A moment bootstrap for the two-orbital Kanamori model on the simple cubic lattice at n = 2

Spin-½ electrons move on an infinite three-dimensional lattice. Each site i also has a second orbital, labelled i′. The bond vectors, in the lattice basis, are (1,0,0), (0,1,0), (0,0,1). Each site has six bonds.

  H = Σ_bonds [−t T_ij − t′ T_i′j′] + Σ_sites [(U/2) q_i² + (U₂/2) q_i′² + U′ q_i q_i′ − J_H(2 S_i·S_i′ + (1/2) q_i q_i′ − P_ii′)],

with T_ij = Σ_σ (c†_iσ c_jσ + h.c.), q_i = n_i − 1, S_i the spin at i and P_ij = c†_i↑ c†_i↓ c_j↓ c_j↑ + h.c. Here t = 1, t′ = 0.5, U = 8, U₂ = 8, U′ = 6.4 and J_H = 0.8. There are n = 2 electrons per site, and e is the ground-state energy per site. Which families of operators raise the lower bound on e most?

Bounds on e are rounded outwards (lower ones down, upper ones up). Gaps and percentages come from the rounded bounds.

For any operators O_a, the matrix ⟨O_a† O_b⟩ is positive semidefinite. The expectation values (moments) of a ground state averaged over the symmetries of H, particle–hole included, obey this. So the least energy of all symmetric moments that do, and that have the given density, is a lower bound, which a sum of squares certifies. Sites are named by position, so 100 is the site at (1,0,0). The equations of motion
  [c↑(111), H] = −[c↑(011) + c↑(101) + c↑(110) + c↑(112) + c↑(121) + c↑(211)] + 8(n↓(111) − ½) c↑(111) + 6 q(111′) c↑(111) − 0.8(S(111′)·σ c(111))↑ + 0.8 c†↓(111) c↓(111′) c↑(111′),
  [c↑(111′), H] = −0.5 [c↑(011′) + c↑(101′) + c↑(110′) + c↑(112′) + c↑(121′) + c↑(211′)] + 8(n↓(111′) − ½) c↑(111′) + 6 q(111) c↑(111′) − 0.8(S(111)·σ c(111′))↑ + 0.8 c†↓(111′) c↓(111) c↑(111)
suggest which O to try, with σ the Pauli matrices.

Positive density matrices on single bonds, kept throughout, give e ≥ −6.2078. At that optimum the amplitudes g = ⟨c†_i↑ c_j↑⟩ around the unprimed orbital of a site have Σg² = 6 × 0.4687² ≈ 1.318, above Pauli's limit ⟨n↑⟩(1 − ⟨n↑⟩) = 0.500 × 0.500 ≈ 0.250. Operators are taken from windows: those of radius 0 and 1, counted in bonds, around the sites 000 001 hold 2 and 12 sites. Taking as O every c_i and c†_i in the largest window gives −3.6269. That optimum has Σg² = 6 × 0.204² ≈ 0.250. The orbital is empty, spin up, spin down or doubly occupied with probabilities 0.0303, 0.4697, 0.4697 and 0.0303, for which Cauchy–Schwarz allows 0.4697(√0.0303 + √0.0303)² ≈ 0.057, so no state has these moments. Adding all on-site c†cc gives −1.8186.

Upper bounds come from trial states. Uncorrelated sites, filled at random so as to minimize just the on-site terms, have energy −0.4. A Hartree–Fock state in a doubled cell (local spins up to 0.48 per orbital, hardly any net spin) gives e ≤ −1.1812. Separate rods holding 1/2 of the bonds, in matrix-product states of bond dimension 50, give e ≤ −0.8520. A gap is the distance from a lower bound to −1.1812, relative to the energy −0.4 + 1.1812 = 0.7812 gained over the uncorrelated sites.

Each round now tries every remaining family and keeps the best. One-site operators fill the window of radius 1, and the others that of radius 0, which has 1 bond. Here a pair i, j is a bond; b_iσ = (2n_i,−σ − 1)c_iσ. Adjoints and all spin components are included, and an index may be primed. A ground state also has ⟨[H, O]⟩ = 0, which is tried for number-conserving O of low degree whose equation needs no new moments. Each entry is the rise of the rounded lower bound, in percent of the distance 0.6374 from −1.8186 to the upper bound, and 0 stands for anything under 0.05.
family | new moments at first | round 1 | round 2 | round 3 | round 4 | round 5 | round 6
{n_i, n_i², S_i S_i′, c†_i c_i′, S_i, c†_i c_j} | 142 | 0 | 0 | 0.2 | 0.2 | 0 | 0
{c_i c_i, c_i c_j} | 35 | 0 | 0 | 0 | 0 | 0 | 0
q_i c_j | 76 | 0 | 0.3 | 0.7 | 1.2 | kept | kept
S_i c_j | 92 | 1.0 | 2.6 | kept | kept | kept | kept
c†_i c_j c_j | 76 | 0 | 0.1 | 0.2 | 0.1 | 0.3 | kept
S_i S_j | 0 | 0 | 0 | 0 | 0 | 0 | 0
q_i q_j | 0 | 0 | 0 | 0 | 0 | 0 | 0
{c†_i b_j, b†_i b_j} | 0 | 0 | 0 | 0 | 0 | 0 | 0
S_i b_j | 92 | 1.4 | kept | kept | kept | kept | kept
q_i b_j | 76 | 0 | 0.8 | 1.1 | kept | kept | kept
⟨[H, O]⟩ = 0 | 0 | 0 | 0 | 0 | 0 | 0.1 | 0.7
Once S_i b_j is in, the gain from S_i c_j grows from 1.0% to 2.6%. Once S_i b_j is in, the gain from q_i b_j grows from 0% to 0.8%.

In the ladder each row adds to those above it. The last columns are some uncertified means at one optimum. Sums and limits use their unrounded values.
added | moments | largest matrix | seconds for this solve alone | lower bound | gap | q_i² | q_i′² | q_i q_i′ | T_ij | T_i′j′ | Σg² | its Cauchy–Schwarz limit
bonds only | 282 | 36 | 0.2 | −6.2078 | 643% | 0.379 | 0.288 | −0.096 | 1.875 | 1.734 | 1.318 | 0.235
c_i | 291 | 36 | 0.2 | −3.6269 | 313% | 0.061 | 0.061 | −0.015 | 0.817 | 0.817 | 0.250 | 0.057
on-site c†cc | 440 | 120 | 0.5 | −1.8186 | 82% | 0.205 | 0.121 | −0.064 | 0.596 | 0.482 | 0.133 | 0.163
S_i b_j | 532 | 128 | 0.7 | −1.8097 | 80% | 0.213 | 0.129 | −0.070 | 0.598 | 0.487 | 0.134 | 0.167
S_i c_j | 624 | 136 | 0.9 | −1.7929 | 78% | 0.219 | 0.135 | −0.076 | 0.597 | 0.485 | 0.134 | 0.171
q_i b_j | 700 | 144 | 1 | −1.7861 | 77% | 0.221 | 0.134 | −0.076 | 0.597 | 0.482 | 0.134 | 0.172
q_i c_j | 776 | 152 | 1 | −1.7785 | 76% | 0.221 | 0.133 | −0.075 | 0.596 | 0.479 | 0.133 | 0.172
c†_i c_j c_j | 852 | 160 | 1 | −1.7768 | 76% | 0.220 | 0.132 | −0.074 | 0.595 | 0.477 | 0.133 | 0.171
⟨[H, O]⟩ = 0 | 852 | 160 | 1 | −1.7724 | 76% | 0.222 | 0.131 | −0.073 | 0.598 | 0.476 | 0.134 | 0.173
all the others at once | 1189 | 160 | 3 | −1.7724 | 76% | 0.222 | 0.131 | −0.073 | 0.598 | 0.476 | 0.134 | 0.173
A spin with six neighbours has Σ_j S_i·S_j ≥ −2. In the row 'S_i b_j', the unprimed orbital of a site holds a spin with probability 0.788, which allows −1.576, yet the sum is −2.155. The later rows respect this to 0.01 on that orbital.

From the bound −1.7724 after round 6, leaving out c_i costs 1.8578; on-site c†cc costs 1.2719; S_i b_j costs 0.0269; S_i c_j costs 0.0236; q_i c_j costs 0.0126; q_i b_j costs 0.0082; c†_i c_j c_j costs 0.0057; ⟨[H, O]⟩ = 0 costs 0.0044.

The gap 0.5912 of the best bound splits among the terms of H by the difference of their uncertified means:
term | coefficient per site | mean in the bound | in the best trial state | part of the gap
q_i² | 4 | 0.2224 | 0.1168 | −0.422
q_i′² | 4 | 0.1312 | 0.0363 | −0.380
q_i q_i′ | 6 | −0.0734 | 0.0000 | 0.440
S_i·S_i′ | −1.6 | 0.1351 | 0.2108 | −0.121
P_ii′ | 0.8 | −0.0275 | 0.0000 | 0.022
T_ij | −3 | 0.5982 | 0.3771 | 0.663
T_i′j′ | −1.5 | 0.4756 | 0.2166 | 0.389

Result: −1.7724 ≤ e ≤ −1.1812, a gap of 76%.